Grand potential of free fermions on the Cairo pentagonal lattice with two types of bond at T = 1

The infinite Cairo pentagonal lattice has sites A to F in each cell (r₁,r₂). With a bare letter meaning cell 0, the bonds of type 1 are the translates of A–B, A–C, A–E(0,−1), B–C(1,0), B–D, B–F(0,−1), C–E, D–E and E–F(−1,0); those of type 2 are the translates of D–F. Spinless fermions hop with the one-particle matrix h, whose elements are −1 on type 1 and −2 on type 2, with site energies 1 on A, C and −1 on B, D, E, F measured from the chemical potential. With Boltzmann's constant 1, bound W = −1/6 − T ln 2 − Ω, where Ω is the grand potential per site.

Bounds are rounded outwards (lower ones down, upper ones up), and the gaps between them come from the printed numbers.

Over h's eigenvalues ε, Ω = ⟨ε⟩/2 − T⟨ln 2cosh(ε/2T)⟩. So W is the mean of g(x) = ln cosh((1/2)√x) over the spectrum of x = h². As a sum of T ln(1 + x/ν²) over Matsubara frequencies ν, g has derivatives of alternating sign. The largest absolute row sum of h is 5, so x ≤ 25.

Summing the squares in a row of hᵏ gives the diagonal of h²ᵏ.
At A and C, h²: 4×1² = 4; h⁴: 4² + 2² + 8×1² = 28; h⁶: 8² + 2×7² + 6² + 2×3² + 4×2² + 12×1² = 244.
At B and E, h²: 5×1² = 5; h⁴: 5² + 4×2² + 6×1² = 47; h⁶: 2×12² + 9² + 4×7² + 2×4² + 2×3² + 2×2² + 10×1² = 633.
At D and F, h²: 2² + 3×1² = 7; h⁴: 7² + 4² + 4×2² + 6×1² = 87; h⁶: 22² + 19² + 2×12² + 2×7² + 4×3² + 8×2² + 6×1² = 1305.

For k = 0, 1, …, the moments mₖ = ⟨xᵏ⟩ begin 1, 16/3, 54, 2182/3, 33634/3, 553996/3, 3156890, 55293304. The means of (25 − x)xᵏ begin 59/3, 238/3, 1868/3, 6972, 95618, 4379230/3.

A Gauss, Radau or Lobatto rule replaces the spectrum by a few weighted nodes with the same moments up to order K, fixing none, one or both ends of x's range as nodes. The others are the roots of a polynomial that is orthogonal under the weight which vanishes at those ends. The rule integrates a Hermite interpolant of g, whose remainder has one sign, so rules with a node at 0 give lower bounds and the others upper bounds.
K = 1: Lobatto gives (59/75) g(0) + (16/75) g(25), so W ≥ 0.386.
   Gauss gives g(16/3), so W ≤ 0.557.
K = 2: Radau gives (115/243) g(0) + (128/243) g(81/8), so W ≥ 0.494.
   Radau gives 0.9380 g(238/59) + (230/3711) g(25) ≈ 0.4099 + 0.1124, so W ≤ 0.523.
K = 3: Lobatto gives 0.3824 g(0) + 0.58933 g(934/119) + 0.02831 g(25) ≈ 0 + 0.4518 + 0.0513, so W ≥ 0.5031.
   Gauss, from the roots of 115x² − 1977x + 4334, gives 0.77111 g(2.5792) + 0.22889 g(14.612) ≈ 0.22574 + 0.28377, so W ≤ 0.5096.
K = 4: Radau, from the roots of 2167x² − 46165x + 171896, gives 0.2484 g(0) + 0.604498 g(4.80914) + 0.14709 g(16.495) ≈ 0 + 0.30777 + 0.19925, so W ≥ 0.5070.
   Radau, from the roots of 13392x² − 197365x + 372146, gives 0.711254 g(2.220) + 0.277533 g(12.5176) + 0.0112133 g(25) ≈ 0.18143 + 0.30654 + 0.02034, so W ≤ 0.5084.
K = 5: Lobatto, from the roots of 372146x² − 7300041x + 24591054, gives 0.2216 g(0) + 0.602525 g(4.32000) + 0.171831 g(15.2961) + 0.0040836 g(25) ≈ 0 + 0.279557 + 0.220319 + 0.007406, so W ≥ 0.50728.
   Gauss, from the roots of 128102x³ − 3335955x² + 20595283x − 22872794, gives 0.52217 g(1.4189) + 0.366095 g(7.2386) + 0.111735 g(17.384) ≈ 0.08761 + 0.26276 + 0.15720, so W ≤ 0.50757.

Gaps are relative to the last row's midpoint, W ≈ 0.507, and K = 9 is skipped.
K | W ≥ | W ≤ | gap/W
6 | 0.507425 | 0.507496 | 0.014%
7 | 0.507442 | 0.507461 | 0.0037%
8 | 0.5074528 | 0.5074570 | 0.00083%
10 | 0.50745423 | 0.50745448 | 4.9×10⁻⁵%
These rules and 20 exact moments took 0.2 s. The high-temperature series begins 2/3 − 9/32 + 1091/4320 − 285889/967680 ≈ 0.3425. At K = 8, knowing only x ≤ 50 gives W ≤ 0.5074585, and having no ceiling W ≤ 0.5074604, which multiply the gap by 1.4 and 1.8.

The derivatives of ½√x tanh(√x/2T) and of √x alternate too. At K = 10, the first gives the energy −0.9876559 ≤ ⟨H − μN⟩ ≤ −0.9876528 per site, hence for the entropy s = (⟨H − μN⟩ − Ω)/T, 0.3796121 ≤ s ≤ 0.3796156. The second gives −1.191 ≤ Ω ≤ −1.173 at T = 0.